A particle in a convex hexagon

The vertices are A(0, 0), B(5, 0), C(6, 5), D(2, 5), E(1, 4) and F(0, 2). Bound the lowest eigenvalue λ of the continuum −∇² with hard walls.

Bounds are rounded outwards (lower ones down, upper ones up), and mean energies are rounded up. Gaps and errors come from the printed bounds.

Each side has a linear function d that vanishes on it, and a point's distance from it is d/|∇d|.

side | function | length | value at (3, 5/2) | length/distance
AB | d₁ = y | 5 | 5/2 | 2
BC | d₂ = y + 25 − 5x | √26 | 25/2 | 52/25
CD | d₃ = 5 − y | 4 | 5/2 | 8/5
DE | d₄ = x + 3 − y | √2 | 7/2 | 4/7
EF | d₅ = 2x + 2 − y | √5 | 11/2 | 10/11
FA | d₆ = x | 2 | 3 | 2/3

The area is S = 25, the perimeter P = 19.749, and the last column adds up to Q = 7.8272. As 3d₁ + 2d₂ + 5d₅ = 60, the inradius is R ≤ 60/(3 + 2√26 + 5√5) ≤ 2.462. With j = 2.4048255… the first zero of J₀, the classical inequalities for convex regions give:

name | inequality | bound
Hersch | λ ≥ (π/2R)² | 0.4070
Makai | λ ≥ (πP/4S)² | 0.3849
Faber–Krahn | λ ≥ πj²/S | 0.7267
Pólya–Szegő | λ ≤ j²Q/2S | 0.9054
Pólya | λ ≤ (πP/2S)² | 1.540

Next, |∇ψ|² = (∂yψ)² + (∂xψ)². The longest chords in these directions are 5×(0, 1) (between D and (2, 0)) and (27/5)×(1, 0) (between F and (27/5, 2)). On a chord t×v, the squared derivative along v costs at least π²/t², so λ ≥ π²(1/25 + 25/729) ≥ 0.7332.

Barta's bound is the infimum of −∇²φ/φ for a positive φ. With φ = d₁^0.8 d₂^0.8 d₃^0.9 d₄^0.1 d₅^0.3 d₆^0.7 that ratio is

0.16/d₁² + 4.16/d₂² + 0.09/d₃² + 0.18/d₄² + 1.05/d₅² + 0.21/d₆² − 1.28/(d₁d₂) + 1.44/(d₁d₃) + 0.16/(d₁d₄) + 0.48/(d₁d₅) + 1.44/(d₂d₃) + 0.96/(d₂d₄) + 5.28/(d₂d₅) + 5.6/(d₂d₆) − 0.18/(d₃d₄) − 0.54/(d₃d₅) − 0.18/(d₄d₅) − 0.14/(d₄d₆) − 0.84/(d₅d₆).

Exact Bernstein coefficients on 10 triangles show it to be at least 0.528. At (2.5, 2.8), where d = (2.8, 15.3, 2.2, 2.7, 4.2, 2.5), it is 0.5297. This bound is below Faber–Krahn's.

Crouzeix–Raviart elements prove λ₂ ≥ 1.78, so Temple's bound is mean − variance/(1.78 − mean). The trial states are d₁d₂d₃d₄d₅d₆ times a polynomial. The mean energy and variance below belong to the polynomial that is best for Temple, and Rayleigh's upper bound has its own.

degree | terms | mean | variance | Temple | Rayleigh | gap/Rayleigh | time
0 | 1 | 1.186 | 1.02 | no bound | 1.186 | – | 9 ms
1 | 3 | 0.9646 | 0.3292 | 0.5608 | 0.9405 | 40% | 10 ms
2 | 6 | 0.9541 | 0.2217 | 0.6856 | 0.8646 | 21% | 10 ms
4 | 15 | 0.9727 | 0.2122 | 0.7098 | 0.8181 | 13% | 20 ms
6 | 28 | 0.9744 | 0.2049 | 0.7200 | 0.8033 | 10% | 30 ms
8 | 45 | 0.9729 | 0.19915 | 0.7261 | 0.7980 | 9.0% | 50 ms

Lehmann–Goerisch with 631 quintic finite-element functions gives 0.7943982 ≤ λ ≤ 0.7943992. Measured from the latter, Temple's error at degree 8 is about 19 times Rayleigh's. At E, with 161.6°, ψ grows as r^1.11, but these polynomials as r².